Two-electron density-matrix bounds for HAlB with Al–H at 3.2 Å, (5e, 6o)

The model geometry is Cs, with these bond lengths in Å: Al–B 2.14; Al–H 1.62. Angle: H–Al–B 128°. From there Al–H is set to 3.2 Å, the pieces moving rigidly. H is the Coulomb Hamiltonian of 5 electrons in the 6 natural orbitals of a ²A″ CASSCF/def2-SVP solution, with 7 inner orbitals (6 a′, 1 a″) kept full. This finite model is defined by its integrals in double precision, and its lower bounds say nothing about the continuum.

Orbitals (Cs labels; main atomic weights):
1 (a′): on Al; Al 3s 71%, Al 3p 18%
2 (a′): σ(Al–B, Al–H); H 1s 49%, B 2p 33%
3 (a″): π(Al–B); B 2p 80%, Al 3p 19%
4 (a′): mixed; H 1s 46%, B 2p 36%
5 (a′): Al 3p
6 (a″): π*(Al–B); Al 3p 76%, B 2p 15%

The determinant Φ with occupations |221000⟩ and unpaired spins up lies at −266.6723 hartree. E is H's lowest doublet eigenvalue, in millihartree (mEh) from there, and −E will be called the correlation energy. How closely does each positivity condition bound E, and what does it forbid?

Energy bounds are rounded outwards (lower ones down, upper ones up). The gaps and percentages that follow come from the printed numbers, and are rounded down where marked ≥.

⟨H⟩ is linear in the one- and two-electron density matrices (the moments), so its minimum under conditions that every state obeys is a lower bound, here certified in interval arithmetic. The minimizing moments are called the optimum. With annihilators a, occupations n = a†a and their total N, ⟨B†B⟩ ≥ 0 for any linear combination B of monomials aa (D), a†a† (Q) or a†a (G). For aaa (T1) or a†aa (T2), the three-electron terms cancel in ⟨B†B + BB†⟩ ≥ 0. With S_z = S = 1/2, the sum rules are ⟨X(N↑ − 3)⟩ = ⟨X(N↓ − 2)⟩ = ⟨XS₊⟩ = 0 for X = 1 or a†a. They fix 3 ↑↑, 6 ↑↓ and 1 ↓↓ electron pairs, and 3, 12 and 6 hole pairs. The 500 distinct moments fill blocks of these sizes.
operators | A′ | A″
D, Q, ΔS_z = 0 | 20 | 16
D, Q, ΔS_z = ±1 | 7 | 8
G, ΔS_z = 0 | 40 | 32
G, ΔS_z = ±1 | 20 | 16
T1, ΔS_z = ±1/2 | 44 | 46
T1, ΔS_z = ±3/2 | 8 | 12
T2, ΔS_z = ±1/2 | 156 | 150
T2, ΔS_z = ±3/2 | 44 | 46

H couples Φ by V = 195 mEh to a function with occupations |201200⟩ that lies Δ = 101 above it, so those two alone reach about Δ/2 − √(V² + Δ²/4) = −151. Full CI (102 ²A″ functions) gives a state Ψ with the leading weights |221000⟩ 0.452, |201200⟩ 0.276, |211100⟩ 0.190, |111110⟩ 0.013, |021020⟩ 0.013, |021002⟩ 0.0095 and occupations 1.871, 1.187, 0.995, 0.815, 0.074, 0.058. With such a weight, Φ may lie well above the Hartree–Fock determinant, which would make relative gaps look smaller. Ψ proves E ≤ −194.242 and is numerically exact, so a lower bound's gap to that is its own slack. Among cheaper upper bounds, CISD (43 functions) gives −176.9, CISDT (84 functions) gives −184.9 and CISDTQ (101 functions) gives −194.236, with excitations counted by orbital occupations.

In the ladder, Pauli caps each spin orbital at one electron. An eigenvalue is the least value of a condition's mean square over B with coefficients of norm 1, and the last column has those below −10⁻⁵ of the next two conditions, at each optimum.
conditions | E ≥ | gap | gap over −E | seconds | eigenvalues
D | −984 | 789.758 | 407% | 0.1 | Q −1.5, G −3.8
D+Pauli | −854 | 659.758 | 340% | 0.1 | Q −0.99, G −2.6
DQ | −408 | 213.758 | 110% | 0.2 | G −0.99, T1 −0.46
DG | −204.61 | 10.368 | 5.3% | 0.3 | Q −0.083, T1 −0.091
DQG | −201.10 | 6.858 | 3.5% | 0.3 | T1 −0.028, T2 −0.041
DQG+T1 | −196.92 | 2.678 | 1.4% | 0.5 | T2 −0.010
DQG+T2 | −194.467 | 0.225 | 0.12% | 2.5 | T1 −0.00013
DQG+T1+T2 | −194.459 | 0.217 | 0.11% | 2.8 | –

D alone lets orbital 2 [σ(Al–B, Al–H)] hold 2.48 electrons, and Pauli closes 16% of the D gap.

The D+Pauli optimum violates Q, for example on orbitals 2 [σ(Al–B, Al–H)] and 4 [mixed]. Take B₁ = a†₂↑a†₂↓ and B₂ = a†₄↑a†₄↓.
rounded mean of | Ψ | D+Pauli
B₁†B₁ = (1−n₂↑)(1−n₂↓) = 1 − n₂↑ − n₂↓ + n₂↑n₂↓ | 0.296 | 0.462
B₂†B₂ = (1−n₄↑)(1−n₄↓) = 1 − n₄↑ − n₄↓ + n₄↑n₄↓ | 0.480 | 0.265
B₁†B₂ = a₂↓a₂↑a†₄↑a†₄↓ = a†₄↑a†₄↓a₂↓a₂↑ | −0.372 | −1.023
In the last column the cross term's size exceeds the Cauchy–Schwarz limit √(0.462×0.265) = 0.350. For B = B₁ + B₂, ⟨B†B⟩ = 0.462 + 0.265 − 2×1.023 = −1.319, against 0.032 in Ψ. In all, Q closes 68% of the D+Pauli gap. Imposing this 2×2 block alone gives E ≥ −773, or 18% of the gain from Q. All of Q on these 2 orbitals gives E ≥ −718, or 30% of that gain.

The DQ optimum violates G, for example on orbitals 2 [σ(Al–B, Al–H)], 3 [π(Al–B)] and 4 [mixed]. Take B₁ = a†₄↑a₃↓ and B₂ = a†₂↑a₃↓.
rounded mean of | Ψ | DQ
B₁†B₁ = n₃↓(1−n₄↑) = n₃↓ − n₃↓n₄↑ | 0.005 | 0.148
B₂†B₂ = (1−n₂↑)n₃↓ = n₃↓ − n₂↑n₃↓ | 0.003 | 0.091
B₁†B₂ = −n₃↓a†₂↑a₄↑ | 0.000 | −0.360
In the last column the cross term's size exceeds the Cauchy–Schwarz limit √(0.148×0.091) = 0.116. For B = B₁ + B₂, ⟨B†B⟩ = 0.148 + 0.091 − 2×0.360 = −0.481, against 0.008 in Ψ. In all, G closes 97% of the DQ gap. Imposing this 2×2 block alone gains next to nothing. All of G on these 3 orbitals gives E ≥ −395, or 6.3% of the gain from G.

The DG optimum violates Q, for example on orbitals 1 [on Al], 2 [σ(Al–B, Al–H)] and 4 [mixed]. Take B₁ = a†₄↑a†₄↓, B₂ = a†₂↑a†₂↓ and B₃ = a†₁↑a†₁↓.
rounded mean of | Ψ | DG
B₁†B₁ = (1−n₄↑)(1−n₄↓) = 1 − n₄↑ − n₄↓ + n₄↑n₄↓ | 0.480 | 0.514
B₂†B₂ = (1−n₂↑)(1−n₂↓) = 1 − n₂↑ − n₂↓ + n₂↑n₂↓ | 0.296 | 0.261
B₃†B₃ = (1−n₁↑)(1−n₁↓) = 1 − n₁↑ − n₁↓ + n₁↑n₁↓ | 0.049 | 0.051
B₁†B₂ = a₄↓a₄↑a†₂↑a†₂↓ = a†₂↑a†₂↓a₄↓a₄↑ | −0.372 | −0.361
B₁†B₃ = a₄↓a₄↑a†₁↑a†₁↓ = a†₁↑a†₁↓a₄↓a₄↑ | −0.002 | −0.104
B₂†B₃ = a₂↓a₂↑a†₁↑a†₁↓ = a†₁↑a†₁↓a₂↓a₂↑ | 0.000 | −0.030
For B = B₁ + B₂ + B₃, the last column gives ⟨B†B⟩ = 0.514 + 0.261 + 0.051 − 2×0.361 − 2×0.104 − 2×0.030 = −0.164, against 0.077 in Ψ. In all, Q closes 34% of the DG gap. Imposing this 3×3 block alone gives E ≥ −204.14, or 13% of the gain from Q. All of Q on these 3 orbitals gives E ≥ −201.88, or 78% of that gain.

The DQG optimum violates T1, for example on orbitals 3 [π(Al–B)] and 6 [π*(Al–B)]. For B = a₆↑a₃↓a₃↑ (braces are anticommutators), {B†, B} = n₃↑n₃↓n₆↑ + (1−n₃↑)(1−n₃↓)(1−n₆↑) = 1 − n₃↑ − n₃↓ − n₆↑ + n₃↑n₃↓ + n₃↑n₆↑ + n₃↓n₆↑ has the mean 0.006 in Ψ, but −0.012 in that optimum. In all, T1 closes 61% of the DQG gap. Imposing this inequality alone gives E ≥ −200.98, or 2.9% of the gain from T1. All of T1 on these 2 orbitals gives E ≥ −200.98, or 2.9% of that gain.

The DQG optimum violates T2, for example on orbitals 1 [on Al] and 3 [π(Al–B)]. For B = a†₁↓a₃↓a₃↑, {B†, B} = (1−n₁↓)n₃↑n₃↓ + n₁↓(1−n₃↑)(1−n₃↓) = n₁↓ − n₁↓n₃↑ − n₁↓n₃↓ + n₃↑n₃↓ has the mean 0.007 in Ψ, but −0.014 in that optimum. In all, T2 closes 97% of the DQG gap. Imposing this inequality alone gives E ≥ −200.98, or 1.8% of the gain from T2. All of T2 on these 2 orbitals gives E ≥ −200.97, or 2.0% of that gain.

The DQG+T1 optimum violates T2, for example on orbitals 3 [π(Al–B)] and 6 [π*(Al–B)]. For B = a†₆↓a₆↑a₃↑, {B†, B} = n₃↑n₆↑(1−n₆↓) + (1−n₃↑)(1−n₆↑)n₆↓ = n₆↓ + n₃↑n₆↑ − n₃↑n₆↓ − n₆↑n₆↓ has the mean 0.006 in Ψ, but −0.002 in that optimum. In all, T2 closes 92% of the DQG+T1 gap. Imposing this inequality alone gains next to nothing. All of T2 on these 2 orbitals gains next to nothing.

The optima's moments, here and above, are uncertified. In this selection, n with no arrow counts both spins, and S is an orbital's spin.
rounded mean of | Ψ | DQG+T1+T2 | DQG+T1 | DQG | DQ
n₁ | 1.871 | 1.869 | 1.859 | 1.844 | 1.371
n₂ | 1.187 | 1.190 | 1.201 | 1.227 | 0.973
n₃ | 0.995 | 0.996 | 0.999 | 1.001 | 1.074
n₄ | 0.815 | 0.811 | 0.790 | 0.754 | 0.891
n₅ | 0.074 | 0.075 | 0.083 | 0.091 | 0.378
n₆ | 0.058 | 0.059 | 0.067 | 0.083 | 0.313
a†₄↑a†₄↓a₂↓a₂↑ | −0.372 | −0.371 | −0.362 | −0.366 | −0.098
a†₅↑a†₅↓a₁↓a₁↑ | −0.154 | −0.154 | −0.163 | −0.177 | −0.123
a†₆↑a†₆↓a₁↓a₁↑ | −0.134 | −0.134 | −0.142 | −0.151 | −0.121
S₃·S₄ | −0.103 | −0.103 | −0.102 | −0.099 | −0.286
S₂·S₃ | −0.096 | −0.095 | −0.090 | −0.081 | −0.345

So −194.459 ≤ E ≤ −194.242. CISD provably holds at least 176.9/201.10 ≥ 87.9% of the correlation energy by DQG, and 176.9/194.459 ≥ 90.9% by DQG+T1+T2.